Order of two Bloch levels at Γ in a square lattice with plane group p4gm

A particle in the infinite continuum has H = −∇² + V, with

V = C₁ − 0.2 C₂
C₁ = cos x cos y
C₂ = sin 3x sin 2y − sin 2x sin 3y

Lengths are in units of a/2π and energies of (2πħ/a)²/2m, for a square of side a. Reciprocal vectors G = (h, j) have integer entries, and |G|² = h² + j².

At Bloch vector k = (0, 0), sector A is odd under (x, y) → (−x + π, y + π) and (−y + π, −x + π). Sector B is even under (−x + π, y + π), and odd under (x + π, −y + π). Bound their lowest levels, E_A and E_B, and Δ = E_B − E_A.

Bounds and percentage ranges are rounded outwards (lower limits down, upper ones up). Percentages, and bounds on Δ for this V, come from the printed numbers.

Term by term V ≥ −(1×1 + 0.2×2) = −1.4, and subdividing the cell proves V ≥ v = −1.12.

Sector A has symmetrized waves of kinetic energy 1, 5, 9, …, of which eight are needed.

function | kinetic energy t | mean square
f₁ = cos x + cos y | 1 | 1
f₂ = cos 2x cos y + cos x cos 2y | 5 | 1/2
f₃ = cos 3x + cos 3y | 9 | 1
f₄ = sin 3x sin y − sin x sin 3y | 10 | 1/2
f₅ = cos 3x cos 2y + cos 2x cos 3y | 13 | 1/2
f₆ = sin 4x sin 2y − sin 2x sin 4y | 20 | 1/2
f₇ = sin 5x sin y − sin x sin 5y | 26 | 1/2
f₈ = sin 5x sin 3y − sin 3x sin 5y | 34 | 1/2

C₁f₁ = (1/2) f₁ + (1/2) f₂
C₂f₁ = (1/2) f₄ + (1/2) f₆
Vf₁ = 0.5 f₁ + 0.5 f₂ − 0.1 f₄ − 0.1 f₆
C₁f₂ = (1/4) f₁ + (1/4) f₂ + (1/4) f₃ + (1/4) f₅
C₂f₂ = −(1/4) f₄ − (1/4) f₆ + (1/4) f₇ + (1/4) f₈
Vf₂ = 0.25 f₁ + 0.25 f₂ + 0.25 f₃ + 0.05 f₄ + 0.25 f₅ + 0.05 f₆ − 0.05 f₇ − 0.05 f₈

So f₁ has energy θ = 1 + 0.5 = 1.5, and squared couplings (after normalization) w₂ = 0.5²/2 = 0.125, w₄ = 0.1²/2 = 0.005 and w₆ = 0.1²/2 = 0.005. Orthogonal to f₁ and f₂, H ≥ t + v ≥ 9 − 1.12 = 7.88. So E = 1.4656 is a lower bound if the Schur complement of H − E on f₁ and f₂ is nonnegative. Each other function lowers that by at most the product of its couplings over t + v − E, which leaves [[a, b], [b, c]], with
a = 0.0344 − 0.005/7.4144 − 0.005/17.4144 ≥ 0.03343
c = 1.8922 − 0.0625/6.4144 − 0.00125/7.4144 − 0.03125/10.4144 − 0.00125/17.4144 − 0.00125/23.4144 − 0.00125/31.4144 ≥ 1.87912
|b| = |0.25 + 0.0025/7.4144 + 0.0025/17.4144| ≤ 0.25049
As a > 0 and ac ≥ b², E_A ≥ 1.4656. From above, f₁ + u f₂ has energy (1.5 + 0.5 u + 2.625 u²)/(1 + 0.5 u²), and u = −0.13 gives E_A ≤ 1.4670.

Sector B starts at t = 1, 2, 4, …, of which 15 are needed.

function | t | mean square
g₁ = sin x | 1 | 1/2
g₂ = cos x sin y | 2 | 1/4
g₃ = sin 2y | 4 | 1/2
g₄ = sin 2x cos y | 5 | 1/4
g₅ = sin x cos 2y | 5 | 1/4
g₆ = cos 2x sin 2y | 8 | 1/4
g₇ = sin 3x | 9 | 1/2
g₈ = cos x sin 3y | 10 | 1/4
g₉ = sin 3x cos 2y | 13 | 1/4
g₁₀ = sin 4y | 16 | 1/2
g₁₁ = cos 3x sin 3y | 18 | 1/4
g₁₂ = cos 4x sin 2y | 20 | 1/4
g₁₃ = cos 5x sin y | 26 | 1/4
g₁₄ = cos 4x sin 4y | 32 | 1/4
g₁₅ = cos 5x sin 3y | 34 | 1/4

C₁g₁ = (1/2) g₄
C₂g₁ = (1/2) g₆ − (1/2) g₈ + (1/2) g₁₁ − (1/2) g₁₂
Vg₁ = 0.5 g₄ − 0.1 g₆ + 0.1 g₈ − 0.1 g₁₁ + 0.1 g₁₂
C₁g₄ = (1/4) g₁ + (1/4) g₅ + (1/4) g₇ + (1/4) g₉
C₂g₄ = (1/4) g₂ − (1/4) g₃ + (1/4) g₈ − (1/4) g₁₀ + (1/4) g₁₂ − (1/4) g₁₃ + (1/4) g₁₄ − (1/4) g₁₅
Vg₄ = 0.25 g₁ − 0.05 g₂ + 0.05 g₃ + 0.25 g₅ + 0.25 g₇ − 0.05 g₈ + 0.25 g₉ + 0.05 g₁₀ − 0.05 g₁₂ + 0.05 g₁₃ − 0.05 g₁₄ + 0.05 g₁₅

Here θ = 1, and w₄ = 0.5²/2 = 0.125, w₆ = 0.1²/2 = 0.005, w₈ = 0.1²/2 = 0.005, w₁₁ = 0.1²/2 = 0.005 and w₁₂ = 0.1²/2 = 0.005. Keeping g₁ and g₄, with E = 0.879 below 2 − 1.12:
a = 0.121 − 0.005/6.001 − 0.005/8.001 − 0.005/16.001 − 0.005/18.001 ≥ 0.1189
c = 2.0605 − 0.00125/0.001 − 0.0025/2.001 − 0.03125/3.001 − 0.0625/7.001 − 0.00125/8.001 − 0.03125/11.001 − 0.0025/14.001 − 0.00125/18.001 − 0.00125/24.001 − 0.00125/30.001 − 0.00125/32.001 ≥ 0.7865
|b| = |0.25 + 0.0025/8.001 + 0.0025/18.001| ≤ 0.2505
As a > 0 and ac ≥ b², E_B ≥ 0.879. From above, g₁ + u g₄ has energy (1 + 0.5 u + 2.5 u²)/(1 + 0.5 u²), and u = −0.12 gives E_B ≤ 0.970.

So far −0.588 ≤ Δ ≤ −0.4956, which already puts B lower. Now let P project on a sector's n functions of least kinetic energy, listed above or not. Ritz's upper bound ignores the rest. Schur's lower bound keeps the couplings to them, but lowers V to −1.12 among them. Aronszajn's lowers W = V + 1.12 ≥ 0 to WP(PWP)⁻¹PW, and also bounds the second level, which Temple's inequality needs.

sector | n | Ritz (upper) | Schur | Aronszajn | Temple | (upper − best lower)/splitting | time
A | 1 | 1.500 | 1.447 | 1.449 | 1.446 | 10% | 3 ms
A | 3 | 1.4669 | 1.4656 | 1.4656 | 1.4636 | 0.26% | 3 ms
A | 7 | 1.4658250 | 1.4658223 | 1.4658223 | 1.4658060 | 0.00054% | 3 ms
B | 1 | 1.00 | 0.87 | 0.87 | no bound | 26% | 3 ms
B | 3 | 1.000 | 0.955 | 0.957 | 0.842 | 8.6% | 3 ms
B | 7 | 0.9680 | 0.9665 | 0.9665 | 0.9501 | 0.30% | 4 ms
B | 17 | 0.9666542 | 0.9666505 | 0.9666506 | 0.9665497 | 0.00072% | 5 ms

Hence −0.4991744 ≤ Δ ≤ −0.4991681, and B is lower. Among all the levels at this k (uncertified), E_A is band 5 and E_B is shared by bands 3 and 4.

First-order perturbation theory gives Δ = −0.5. Second order gives 1.5 − 0.125/4 − 0.005/9 − 0.005/19 ≈ 1.467931 for A, which is provably too high, by about 0.42% of |Δ|. For B it gives 1 − 0.125/4 − 0.005/7 − 0.005/9 − 0.005/17 − 0.005/19 ≈ 0.966923, which is provably too high, by 0.053% to 0.055% of |Δ|.

With λV in place of V, the two unrounded second-order sums predict Δ ≈ −0.5 λ − 0.001008 λ².

λ | predicted | certified Δ
−1 | 0.499 | [0.497, 0.498]
0.25 | −0.125 | [−0.126, −0.125]
0.5 | −0.250 | [−0.251, −0.250]
1 | −0.501 | [−0.500, −0.499]
2 | −1.00 | [−0.992, −0.991]
4 | −2.02 | [−1.97, −1.96]